Cutting an 11-site piece of the triangular lattice into fragments: lower bounds in the Hubbard model

The sites, with one orbital each, lie on a triangular grid:

     1
   2   3
 4       5   6   7
   8   9      10
    11

The 14 nearest-neighbour bonds are 1–2–3, 5–6–7, 8–9, 1–3, 2–4, 3–5, 4–8, 5–9, 6–10, 7–10, 8–11 and 9–11. The Hamiltonian is H = −t Σ hᵢⱼ + U Σ nᵢ↑nᵢ↓, where hᵢⱼ = Σσ (c†ᵢσ cⱼσ + h.c.) hops along a bond. Here t = 1 and U = 4, so energies are in units of t.

We bound E₀, the lowest energy of this finite lattice model with 12 electrons, using interacting pieces of at most six sites.

Bounds are rounded outwards (lower ones down, upper ones up, after a tiny safety margin that can shift even round values), unless marked “about”. Gaps and percentages come from the printed numbers.

From above, the best determinant found, with Sᶻ = 1, gives −2.489 and a Lanczos vector of spin 0 over 213,444 determinants gives E₀ ≤ −3.769, with a hopping energy of −11.3. For a lower bound, put xᵢ = nᵢ − 1 and qᵢ = xᵢ²/2. Since Σxᵢ = 1, the on-site terms equal 4Σqᵢ + 2, and any multiple μ(Σxᵢ − 1) can be subtracted. If H is cut into pieces, E₀ is at least the sum of their lowest eigenvalues, each taken over all electron numbers N and spins S (Anderson's bound).

Start with the stars (a site and its neighbours). A piece that lies inside a larger one is dropped. Each term is shared equally among those of the seven pieces that contain it. Here μ = 1.2, which leaves a constant of 3.2. Like pieces share a row.

piece | how many | N, S | energy ≥
−0.5(h₁₂ + h₁₃ + h₂₃ + h₂₄) + 2q₁ + (4/3)(q₂ + q₃ + q₄) − 0.6x₁ − 0.4(x₂ + x₃ + x₄) | 2 | 4, 0 | −1.286
−0.5(h₁₂ + h₁₃ + h₂₃ + h₃₅) + 2q₁ + (4/3)(q₂ + q₃) + q₅ − 0.6x₁ − 0.4(x₂ + x₃) − 0.3x₅ | 2 | 4, 0 | −1.321
−0.5(h₂₄ + h₄₈) + (4/3)(q₂ + q₄ + q₈) − 0.4(x₂ + x₄ + x₈) | 1 | 4, 0 | −0.817
−0.5(h₃₅ + h₅₆ + h₅₉) + (4/3)(q₃ + q₉) + q₅ + 2q₆ − 0.4(x₃ + x₉) − 0.3x₅ − 0.6x₆ | 1 | 5, 1/2 | −1.050
−0.5h₅₆ − (h₆₇ + h₆,₁₀ + h₇,₁₀) + q₅ + 2q₆ + 4(q₇ + q₁₀) − 0.3x₅ − 0.6x₆ − 1.2(x₇ + x₁₀) | 1 | 5, 1/2 | −1.954

So E₀ ≥ 3.2 − 2×1.286 − 2×1.321 − 0.817 − 1.050 − 1.954 = −5.835. The pieces' ground states disagree: ⟨h₁₃⟩ is 0.45 in {1, 2, 3, 5} but 1.46 in {1, 2, 3, 4} (the symmetry-averaged trial state has 1.12), and ⟨q₆⟩ is 0.063 in {3, 5, 6, 9} but 0.195 in {5, 6, 7, 10} (the trial state has 0.148). Moving a little of a term to the piece where it contributes the higher energy raises the sum.

The next table tunes the shares, then adds a free-electron piece that spans the whole graph (its minimum is −Σ|one-electron levels|), and then lets overlapping pieces trade terms Sᵢ·Sⱼ, xᵢxⱼ and longer hops that cancel in the sum. Each entry has its own tuned μ.

pieces | how many | sites in each | equal | tuned | free piece | trades | gap/hopping energy | seconds
bonds | 14 | 2 | −14.636 | −14.534 | −8.357 | −8.357 | 41% | 0.8
stars | 7 | 3–4 | −5.830 | −4.871 | −4.871 | −4.743 | 8.6% | 1.4
connected triples | 17 | 3 | −8.354 | −5.840 | −5.626 | −5.523 | 16% | 1.8
connected sets of four | 24 | 4 | −8.873 | −4.865 | −4.865 | −4.679 | 8.1% | 5.2
bonds with all their neighbours | 7 | 5–6 | −5.257 | −4.312 | −4.312 | −4.198 | 3.8% | 14

For the bonds with all their neighbours, the three steps remove 64%, 0% and 8% of the equal shares' gap. Without the free piece, the tuned bonds do worse than simply dropping U, which gives about −13.71.

Here is a whole certificate on the bonds with all their neighbours, with the shares from the column “tuned” rounded. Here μ = 1.07, which leaves a constant of 3.07. Copies are images under the symmetries of H. A piece's slack is its mean in the symmetry-averaged trial state less its bound.

piece | copies | N, S | energy ≥ | slack
0.01(q₁ + q₃) | 2 | 2, 0 or 2, 1 | −0.001 | 0.004
−0.66h₁₂ − 0.53h₁₃ − 0.64(h₂₃ + h₂₄) − 0.36h₄₈ + 2.31q₁ + 3.16q₂ + 1.44q₃ + 2q₄ + 0.27q₈ − 0.61x₁ − 0.7x₂ − 0.46x₃ − 0.535x₄ − 0.13x₈ | 2 | 5, 1/2 | −1.520 | 0.121
−0.34h₁₂ − 0.47h₁₃ − 0.36h₂₃ − 0.44h₃₅ − 0.18h₅₆ − 0.24h₅₉ + 1.68q₁ + 0.57q₂ + 1.98q₃ + 1.16q₅ + 0.1q₆ + 0.21q₉ − 0.46x₁ − 0.24x₂ − 0.52x₃ − 0.32x₅ − 0.03x₉ | 2 | 6, 1 | −1.139 | 0.109
−0.32(h₃₅ + h₅₉) − 0.64h₅₆ − (h₆₇ + h₆,₁₀ + h₇,₁₀) + 0.36(q₃ + q₉) + 1.68q₅ + 3.8q₆ + 4(q₇ + q₁₀) − 0.06(x₃ + x₉) − 0.43x₅ − 1.07(x₆ + x₇ + x₁₀) | 1 | 7, 1/2 | −2.082 | 0.096

So E₀ ≥ 3.07 − 2×0.001 − 2×1.520 − 2×1.139 − 2.082 = −4.332. The slacks of all copies add up to 0.564, which is this certificate's gap up to rounding, and 43% of that lies in the piece on {1, 2, 3, 4, 8} and its image. The best entry in the table of all the cuts gives −4.198 ≤ E₀ ≤ −3.769.